An electron in a layer with an electric field and a Robin wall: Temple and Lehmann bounds

In effective atomic units, H = −½ d²/dz² − 0.1z acts in the 1D continuum region 0 < z < 6, with ∂ψ/∂z = 0.25ψ at z = 0 and ψ = 0 at z = 6. The electric force is 0.1, towards the right wall. Enclose E, the lowest level.

Bounds, including intermediate ones, are rounded outwards (lower ones down, upper ones up). Gaps and percentages come from the printed numbers.

If E < ρ ≤ E₂, the second level, then (H − E)(H − ρ) ≥ 0. That gives Temple's E ≥ ⟨H⟩ − variance/(ρ − ⟨H⟩) whenever ⟨H⟩ < ρ. Since −0.1z ≥ −0.6, and the second level without it is at least 0.3477, E₂ ≥ −0.2523. For a higher floor, a polynomial with one node whose local energy Hψ/ψ is proved to exceed 0.103 shows that E₂ does too. Rounding down, take ρ = 0.1.

Put z = 6x and write ψ = f(x). On 0 < x < 1,
  Hf = [−5f″ − 216x f]/360.
The measure is dx, and f needs f′(0) = (3/2)f(0) and f(1) = 0. The first three basis functions are
  f₁ = 2 + 3x − 5x²,  Hf₁ = 5/36 − (6/5)x − (9/5)x² + 3x³
  f₂ = x² − x³,  Hf₂ = −1/36 + (1/12)x − (3/5)x³ + (3/5)x⁴
  f₃ = x³ − x⁴,  Hf₃ = −(1/12)x + (1/6)x² − (3/5)x⁴ + (3/5)x⁵
i, j | ⟨fᵢ, fⱼ⟩ | ⟨fᵢ, Hfⱼ⟩ | ⟨Hfᵢ, Hfⱼ⟩
1, 1 | 23/6 | −643/1080 | 167837/1134000
1, 2 | 3/20 | −2797/75600 | 15877/2268000
2, 2 | 1/105 | −13/7560 | 121/226800
1, 3 | 17/210 | −563/25200 | 2153/453600
2, 3 | 1/168 | −1/1008 | 479/1134000
3, 3 | 1/252 | −1/2100 | 481/1039500

Alone, f₁ has ⟨H⟩ = −643/4140 ≈ −0.1553 and variance 0.01449. Subtracting 0.01449/0.2553 ≈ 0.0568 gives E ≥ −0.2121.
The 2×2 secular equation 8895600ε² + 738360ε − 219101 = 0 has roots −0.20383 and 0.12084 (rounded up), so E ≤ −0.20383. Lehmann's vector, which maximizes the Temple bound, is near
  f = f₁ + 2f₂ = 2 + 3x − 3x² − 2x³,
  Hf = 1/12 − (31/30)x − (9/5)x² + (9/5)x³ + (6/5)x⁴,
with ⟨H⟩ = −3151/18780 ≈ −0.1678 and variance 0.01169. Subtracting 0.01169/0.2678 ≈ 0.0437 gives E ≥ −0.2115.
The 3×3 secular equation ε³ − 0.604759ε² − 0.0843661ε + 0.0164370 ≈ 0 has roots −0.20396, 0.11641 and 0.69233 (rounded up), so E ≤ −0.20396. Lehmann's vector is near
  f = f₁ + 9f₂ − 7f₃ = 2 + 3x + 4x² − 16x³ + 7x⁴,
  Hf = −1/9 + (2/15)x − (89/30)x² − (12/5)x³ + (48/5)x⁴ − (21/5)x⁵,
with ⟨H⟩ = −37277/212280 ≈ −0.175603 and variance 0.0083787. Subtracting 0.0083787/0.27560 ≈ 0.030402 gives E ≥ −0.2061.

More polynomials close the gap, which is given relative to Δ = E₂ − E ≈ 0.309:
functions | Ritz upper | Temple with Ritz's vector | Lehmann lower | gap/Δ | seconds
1 | −0.155 | −0.213 | −0.213 | 0.19 | 0.002
2 | −0.2038 | −0.2278 | −0.2115 | 0.025 | 0.003
3 | −0.2039 | −0.2236 | −0.2059 | 0.0065 | 0.004
4 | −0.20536 | −0.20692 | −0.20570 | 0.0011 | 0.005
6 | −0.205475 | −0.205519 | −0.205494 | 6.1e-5 | 0.007
8 | −0.205475962 | −0.205476010 | −0.205475979 | 5.5e-8 | 0.01

The lower bound that each floor gives, with three functions:
floor | ρ | Lehmann
potential's minimum | −0.2523 | no bound
local energy | 0.103 | −0.20559
At ρ = 0.1, raising the lower bound from −0.2059 to −0.205475979 closes 21% of the 3-function gap.

The lowest level of H + gz is concave in g, with slope ⟨z⟩. Local-energy bounds put it above −0.2022147 at g = 0.001, above −0.2087463 at g = −0.001 and below −0.2054759 at g = 0. The two chords give 3.2612 ≤ ⟨z⟩ ≤ 3.2704.